The one-dimensional soft-Coulomb model of H₅²⁺

Three electrons on a continuous line repel by w(r) = 1/√(r² + 2.25), in atomic units. Fixed nuclei of charges 1, 1, 1, 1 and 1 at x = −6, −3, 0, 3 and 6 attract each with v(x) = −1/√((x + 6)² + 2.25) − 1/√((x + 3)² + 2.25) − 1/√(x² + 2.25) − 1/√((x − 3)² + 2.25) − 1/√((x − 6)² + 2.25). E is the lowest doublet, and E′ the lowest quartet. Nuclear repulsion is not included.

Bounds, including those on v, orbital energies and Onsager's cost, are rounded outwards (lower ones down, upper ones up). Gaps and the percentage recovered come from the printed numbers.

Cutting the line at ±14 with Neumann conditions can only lower E, and v ≥ −0.393 outside. With one, two or three electrons out there, their repulsion dropped and the rest bounded as below, the energy is at least −2.672 − 0.393 = −3.065, −1.492 − 2 × 0.393 = −2.278 or −3 × 0.393 = −1.179. So a lower bound for |x| < 14 holds on the whole line, up to −3.065.

At the nuclei, v(0) = −1/√38.25 − 1/√11.25 − 2/3 − 1/√11.25 − 1/√38.25 = −1.586, v(3) = −1/√83.25 − 1/√38.25 − 1/√11.25 − 2/3 − 1/√11.25 = −1.534 and v(6) = −1/√146.25 − 1/√83.25 − 1/√38.25 − 1/√11.25 − 2/3 = −1.319. Inside the cuts, orbitals 1 to 5 have energies of at least −1.492, −1.376, −1.249, −1.105, −0.970. Dropping w gives E ≥ −2 × 1.492 − 1.376 = −4.360.

Onsager: w is positive definite, so the three electrons with countercharges 0.4, 0.7, 0.7, 0.7 and 0.4 at −6, −3, 0, 3 and 6 have energy ≥ 0, self-terms included. In place of their repulsion, v becomes −0.6/√((x + 6)² + 2.25) − 0.3/√((x + 3)² + 2.25) − 0.3/√(x² + 2.25) − 0.3/√((x − 3)² + 2.25) − 0.6/√((x − 6)² + 2.25), at a cost of ½(3 + 0.4² + 0.7² + 0.7² + 0.7² + 0.4²)w(0) + 1.54w(3) + 1.05w(6) + 0.56w(9) + 0.16w(12) ≤ 2.301. The new levels inside the cuts give E ≥ −2 × 0.560 − 0.526 − 2.301 = −3.947, recovering 51% of w's effect (about 0.812).

A preliminary trial state gives E ≤ −3.54. Bazley's inequality w ≥ P[P(w + c)⁻¹P]⁻¹P − c holds for any projection P and shift c > 0. If P keeps the orbital products with energy under the cutoff −3.54 + 3c, all others stay at or above −3.54, and a finite matrix gives the bound. Projected singly, the pairs in the orbitals (1,1,2), even or odd under exchange, would trade means for harmonic means:
pair | number | ⟨w⟩ | 1/⟨1/(w + 0.05)⟩ − 0.05
(1,1) even | 1 | 0.413 | 0.349
(1,2) odd | 1.5 | 0.328 − 0.092 ≈ 0.236 | 0.209
(1,2) even | 0.5 | 0.328 + 0.092 ≈ 0.420 | 0.360
First order is about −4.360 + 0.413 + 1.5 × 0.236 + 0.5 × 0.420 ≈ −3.383. The cutoff −3.39 keeps 50 doublets and gives −3.550. The best trial state's main configurations in the first eight orbitals have these uncertified weights.
orbitals | energy | in that matrix's lowest state | in the best trial state
(1,1,2) | −2 × 1.492 − 1.376 = −4.360 | 0.5381 | 0.5321
(1,2,3) | −1.492 − 1.376 − 1.249 = −4.117 | 0.2659 | 0.2673
(1,1,4) | −2 × 1.492 − 1.105 = −4.089 | 0.1104 | 0.1113
(1,3,4) | −1.492 − 1.249 − 1.105 = −3.846 | 0.0398 | 0.0401
(1,2,5) | −1.492 − 1.376 − 0.970 = −3.838 | 0.0153 | 0.0157
(2,3,3) | −1.376 − 2 × 1.249 = −3.874 | 0.0134 | 0.0136
(2,2,4) | −2 × 1.376 − 1.105 = −3.857 | 0.0047 | 0.0047
all others | – | 0.0124 | 0.0152

Rayleigh–Ritz with walls at ±14 gives upper bounds, and gaps are relative to w's effect, 0.812.
c | cutoff | Neumann states | lower | upper | gap | time
0.05 | −3.39 | 50 | −3.5491 | −3.5475 | 0.20% | 30 ms
0.2 | −2.94 | 130 | −3.54842 | −3.54805 | 0.046% | 40 ms
0.5 | −2.04 | 487 | −3.548212 | −3.548137 | 0.0092% | 0.12 s
1 | −0.54 | 1584 | −3.548170 | −3.548158 | 0.0015% | 1.4 s
At the fixed cutoff −2.04, c = 0.025 gives −3.548311, c = 0.25 gives −3.548242, c = 0.5 gives −3.548212 and c = 0.55 gives only the omitted states' −2.04 − 3 × 0.55 = −3.69. Altogether −3.548170 ≤ E ≤ −3.548158.

The same method encloses the other state.
state | bound without w (inside the cuts) | main orbitals and weight | lower | upper | minus E
lowest quartet | −4.117 | (1,2,3), 81% | −3.4881600 | −3.4881554 | [0.0599980, 0.0600146]

Moving the five nuclei gives:
spacings | nuclear repulsion | that plus E | E′ − E
2, 2, 2, 2 | 4w(2) + 3w(4) + 2w(6) + w(8) = 2.7485 | [−1.49797, −1.49786] | [0.19659, 0.19676]
2.5, 2.5, 2.5, 2.5 | 4w(2.5) + 3w(5) + 2w(7.5) + w(10) = 2.3071 | [−1.55326, −1.55319] | [0.10925, 0.10935]
3, 3, 3, 3 | 4w(3) + 3w(6) + 2w(9) + w(12) = 1.9795293 | [−1.568641, −1.568628] | [0.0599980, 0.0600146]
3.5, 3.5, 3.5, 3.5 | 4w(3.5) + 3w(7) + 2w(10.5) + w(14) = 1.7291 | [−1.56352, −1.56347] | [0.03284, 0.03293]
4.5, 4.5, 4.5, 4.5 | 4w(4.5) + 3w(9) + 2w(13.5) + w(18) = 1.3747 | [−1.52692, −1.52687] | [0.01009, 0.01018]
So along this path the total has a local minimum between (2.5, 2.5, 2.5, 2.5) and (3.5, 3.5, 3.5, 3.5).